Cutting a C₁₃H₁₃ radical with one hexagon into fragments: lower bounds in the Hubbard model

The molecule is C₁₃H₁₃, with the SMILES [CH2]C(=C)C=CC=Cc1ccccc1. Its 13 carbons, numbered in that order, have one π orbital each, and the 13 bonds are 1–2–3, 4–5–…–13, 2–4 and 8–13. The Hamiltonian is H = −t Σ hᵢⱼ + U Σ nᵢ↑nᵢ↓, where hᵢⱼ = Σσ (c†ᵢσ cⱼσ + h.c.) hops along a bond. Here t = 1 and U = 4, so energies are in units of t.

We bound E₀, the lowest energy of this finite lattice model with 13 π electrons, using interacting pieces of at most six atoms.

Bounds are rounded outwards (lower ones down, upper ones up). Gaps and percentages come from the printed numbers.

From above, the best determinant found gives −6.057 and a matrix-product state of bond dimension 200 gives E₀ ≤ −7.452, with a hopping energy of −12.7. For a lower bound, put xᵢ = nᵢ − 1 and qᵢ = xᵢ²/2. Since Σxᵢ = 0, the on-site terms equal 4Σqᵢ. If H is cut into pieces, E₀ is at least the sum of their lowest eigenvalues, each taken over all electron numbers N and spins S (Anderson's bound).

Start with the bonds. Each term is shared equally among those of the 13 pieces that contain it. Like pieces share a row.

piece | how many | N, S | energy ≥
−h₁₂ + 4q₁ + (4/3)q₂ | 2 | 2, 0 | −1.07037
−h₂₄ + (4/3)q₂ + 2q₄ | 4 | 2, 0 | −1.33334
−h₄₅ + 2(q₄ + q₅) | 7 | 2, 0 | −1.23607

So E₀ ≥ −2×1.07037 − 4×1.33334 − 7×1.23607 = −16.12659. The pieces' ground states disagree: ⟨q₂⟩ is 0.111 in {1, 2} but 0.154 in {2, 4} (the symmetry-averaged trial state has 0.120). Moving a little of a term to the piece where it contributes the higher energy raises the sum.

The next table tunes the shares, then adds a free-electron piece that spans the whole graph (its minimum is −Σ|one-electron levels|), and then lets overlapping pieces trade terms Sᵢ·Sⱼ, xᵢxⱼ and longer hops that cancel in the sum. A piece that lies inside a larger one is dropped. A linking piece is a bond that those rings miss, with its neighbours if that makes at most six.

pieces | how many | atoms in each | equal | tuned | free piece | trades | gap/hopping energy | seconds
bonds | 13 | 2 | −16.127 | −16.070 | −13.088 | −13.088 | 44% | 1
stars (an atom and its neighbours) | 11 | 3–4 | −9.887 | −8.774 | −8.774 | −8.664 | 9.5% | 2.6
connected triples | 15 | 3 | −10.529 | −9.606 | −9.578 | −9.533 | 16% | 2.4
hexagons with linking pieces | 6 | 4–6 | −9.067 | −8.025 | −8.025 | −7.899 | 3.5% | 9.2
connected sets of four | 17 | 4 | −10.334 | −8.423 | −8.423 | −8.148 | 5.5% | 9.3
bonds with all their neighbours | 11 | 4–5 | −9.732 | −8.279 | −8.279 | −8.057 | 4.8% | 6.7

For the hexagons with linking pieces, the three steps remove 65%, 0% and 8% of the equal shares' gap.

Here is a whole certificate on the hexagons with linking pieces, with the shares from the column “tuned” rounded. One piece is left with no terms. A piece's slack is its mean in the trial state less its bound.

piece | copies | N, S | energy ≥ | slack
−(h₁₂ + h₂₃ + h₂₄) − 0.35h₄₅ + 4(q₁ + q₂ + q₃) + 3.2q₄ − 0.35q₅ | 1 | 4, 1 or 6, 1 | −1.919 | 0.061
−0.65h₄₅ − 0.85h₅₆ − 0.4h₆₇ + 0.8q₄ + 4.15q₅ + 2.9q₆ + 0.05q₇ | 1 | 4, 0 | −1.276 | 0.153
−0.15h₅₆ − 0.25h₆₇ − 0.1h₇₈ + 0.2q₅ + 1.05q₆ + 0.85q₇ − 0.05q₈ | 1 | 4, 0 | −0.335 | 0.053
−0.35h₆₇ − 0.9h₇₈ − 0.65(h₈₉ + h₈,₁₃) + 0.05q₆ + 3.1q₇ + 4.4q₈ + 0.5(q₉ + q₁₃) | 1 | 5, 1/2 | −1.563 | 0.231
−0.35(h₈₉ + h₈,₁₃) − (h₉,₁₀ + h₁₀,₁₁ + h₁₁,₁₂ + h₁₂,₁₃) − 0.35q₈ + 3.5(q₉ + q₁₃) + 4(q₁₀ + q₁₁ + q₁₂) | 1 | 6, 0 | −2.944 | 0.086

So E₀ ≥ −1.919 − 1.276 − 0.335 − 1.563 − 2.944 = −8.037. The slacks add up to 0.584, which is this certificate's gap up to rounding, and 40% of that lies in the piece on {6, 7, 8, 9, 13}. The best entry in the table of all the cuts gives −7.899 ≤ E₀ ≤ −7.452.